Weighted clusters for the spin-1/2 Heisenberg model on the J₁–J₂–J₃ triangular lattice, J = (1, 0.4, 0.4)

Spins 1/2 sit on the infinite J₁–J₂–J₃ triangular lattice. Its 2D cell has one site (A), and A(1,0) is A shifted by (1,0) cells. Each cell's nine bonds form three symmetry classes:
class 1, J₁ = 1: A–A(1,0), A–A(0,1), A–A(1,−1) (first neighbours, making a connected net)
class 2, J₂ = 0.4: A–A(1,1), A–A(2,−1), A–A(1,−2) (second neighbours, making separate nets)
class 3, J₃ = 0.4: A–A(2,0), A–A(0,2), A–A(2,−2) (third neighbours, making separate nets)
H = Σ J Sᵢ·Sⱼ counts each bond once, with ħ = 1. Bound the ground-state energy per site, e.

Bounds are rounded outwards (lower ones down, upper ones up), and a tiny safety margin can shift even round values. Gaps and percentages come from the printed numbers.

Let c₁, c₂, c₃ be the means of ⟨S·S⟩ over each class. Then e = 3c₁ + 1.2 c₂ + 1.2 c₃. Adding angular momenta shows 5c₁ + 2c₂ + 3c₃ ≥ −3/2 on a 5-site simplex (A, A(1,0), A(−1,0), A(0,−1), A(1,−2)), 6c₁ + 2c₂ + 2c₃ ≥ −3/2 on a 5-site simplex (A, A(1,0), A(−1,0), A(0,1), A(0,−1)) and 12c₁ + 6c₂ + 3c₃ ≥ −9/4 on a 7-site simplex (A, A(1,0), A(−1,0), A(0,1), A(0,−1), A(1,−1), A(−1,1)). Multiplying by 0.2, 0.2 and 1/15 and summing gives e ≥ −0.7500.

Any state bounds e from above. These repeat a unit along the given cell vectors, perhaps with commuting or disjoint gates on top, so that interval arithmetic can evaluate them on the infinite lattice.
optimized unit | repeated by | e ≤
nine unentangled spins | (4,−5) (1,1) | −0.2594
nine spins with 81 commuting gates exp(−iθSᶻSᶻ), one a bond, in local axes | (4,−5) (1,1) | −0.3920
one 16-site cluster | (3,2) (2,−4) | −0.4322
one 16-site cluster joined by three 4-site gates | (4,−4) (2,2) | −0.4430

For Anderson's cluster bound, spread one cell's total couplings, 3 for c₁, 1.2 for c₂ and 1.2 for c₃, over the matching terms in a cluster, to make an operator W. Averaged over its symmetry copies, ⟨W⟩ = e in the ground state, so e ≥ λ for its lowest eigenvalue λ. The weights can be tuned, and other terms added with weights that cancel over equivalent places, since neither changes that average. These are six of 50 clusters tried with tuned weights, each the best trade-off of bound and simplicity in its size range, except IV, picked as a weaker contrast:
I, a 5-site simplex: A, A(1,0), A(−1,0), A(0,1), A(0,−1)
II, a tetrahedron with four of its 26 neighbours: A, A(1,0), A(0,1), A(1,1), A(2,0), A(1,−1), A(−1,1), A(0,2)
III, A with ten of its 18 neighbours: A, A(−1,0), A(0,−1), A(−1,1), A(1,0), A(0,1), A(1,−1), A(−1,−1), A(−2,1), A(1,−2), A(−1,2)
IV, a 6-site simplex with six of its 31 neighbours: A, A(0,1), A(2,0), A(1,1), A(1,−1), A(2,−1), A(0,−1), A(−1,1), A(0,2), A(2,1), A(3,−1), A(2,−2)
V, A with twelve of its 18 neighbours: A, A(1,0), A(−1,0), A(0,1), A(0,−1), A(1,−1), A(−1,1), A(1,1), A(−1,−1), A(2,−1), A(−2,1), A(1,−2), A(−1,2)
VI, a tetrahedron with twelve of its 26 neighbours: A, A(1,0), A(0,1), A(1,1), A(2,−1), A(−1,2), A(−1,−1), A(2,2), A(2,0), A(1,−1), A(−1,1), A(0,2), A(−1,0), A(0,−1), A(2,1), A(1,2)

The table has certified lower bounds on e, with the number of free weights in brackets. The gap is from a row's best bound to the best trial state's energy, relative to that energy's magnitude, 0.4430.
cluster | sites | bonds by class | equal weights | tuned weights | added pair terms | added four-site terms | gap | seconds
I | 5 | 6+2+2 | −0.9501 | −0.9001 (1) | none free | none free | 103% | <0.1
II | 8 | 13+7+6 | −0.7564 | −0.6626 (6) | none free | −0.6505 (26) | 47% | 0.2
III | 11 | 20+13+11 | −0.6627 | −0.5745 (22) | −0.5737 (25) | not run | 30% | 0.5
IV | 12 | 18+12+15 | −0.7772 | −0.6787 (3) | none free | −0.6681 (16) | 51% | 0.7
V | 13 | 24+18+15 | −0.6636 | −0.5540 (5) | none free | −0.5433 (51) | 23% | 3
VI | 16 | 33+21+20 | −0.6254 | −0.5322 (20) | −0.5293 (29) | not run | 19% | 33
On VI, tuned weights close 51% of the gap from −0.6254 and added pair terms 1.6%. The 11 sites of III beat the 12 of IV by 0.0944.

Number the sites of V from 1 to 13. Each row's terms share its weight evenly.
for | terms | equal weight | mean in a ground state of that W | tuned weight
c₁ | 1–2, 1–3, 1–4, 1–5, 1–6, 1–7 | 0.75 | −0.237 | 1.1
c₁ | 2–4, 2–6, 3–5, 3–7, 4–7, 5–6 | 0.75 | 0.164 | 0.99
c₁ | 2–8, 2–10, 3–9, 3–11, 4–8, 4–13, 5–9, 5–12, 6–10, 6–12, 7–11, 7–13 | 1.5 | −0.412 | 0.91
c₂ | 1–8, 1–9, 1–10, 1–11, 1–12, 1–13 | 0.4 | 0.124 | 0.36
c₂ | 2–5, 2–7, 3–4, 3–6, 4–6, 5–7 | 0.4 | 0.042 | 0.73
c₂ | 8–10, 8–13, 9–11, 9–12, 10–12, 11–13 | 0.4 | 0.163 | 0.11
c₃ | 2–3, 4–5, 6–7 | 0.24 | −0.035 | 0.4
c₃ | 2–12, 2–13, 3–12, 3–13, 4–10, 4–11, 5–10, 5–11, 6–8, 6–9, 7–8, 7–9 | 0.96 | −0.119 | 0.8
Equal weights let c₁ be −0.412 on 2–8 but 0.164 on the equivalent 2–4. Tuning gives these two terms the weights 0.076 and 0.17, and both means become −0.148 in a mixture of the tuned W's lowest states. For total Sᶻ = 1/2, 3/2, 5/2, 7/2, 9/2, W's lowest levels are −0.5540, −0.5483, −0.5153, −0.3448, 0.0200, and no other sector goes below the least of them. With these rounded weights, interval Cholesky factorization proves W ≥ −0.5541, so e ≥ −0.5541. The table's −0.5540 comes from a separate certificate, with the weights tuned to seven decimals.

The best lower bound is the table's entry for VI with added pair terms, whose certificate isn't printed. So −0.5293 ≤ e ≤ −0.4430, which is 0.1836 to 0.2699 below the unentangled state's −0.2594.
uncertified mean | optimum of cluster VI | best trial state | difference × coefficient in e
c₁ | −0.1456 | −0.1567 | −0.0333
c₂ | 0.0692 | 0.0681 | −0.0013
c₃ | −0.1463 | −0.0455 | 0.1210
The last column adds up to 0.0864, which differs from cluster VI's gap of 0.0863 owing to rounding.

Retuning cluster V, without added terms, at other values of J₂ gives these bounds, beside its uncertified means:
J₂ | e ≥ | c₁ | c₂ | c₃
−0.2 | −0.8980 | −0.18 | 0.24 | −0.17
0 | −0.7581 | −0.19 | 0.23 | −0.17
0.2 | −0.6306 | −0.19 | 0.19 | −0.15
0.6 | −0.5777 | −0.07 | −0.12 | −0.14
0.8 | −0.6658 | −0.03 | −0.16 | −0.16
1.2 | −0.8809 | −0.01 | −0.19 | −0.14
Used as a trial state at another J₂, the original ground state has energy e + (3c₂)(J₂ − 0.4), which can't be below that row's bound. Since e ≤ −0.4430, J₂ = 1.2 gives c₂ ≥ (−0.8809 + 0.4430)/2.4 ≥ −0.183.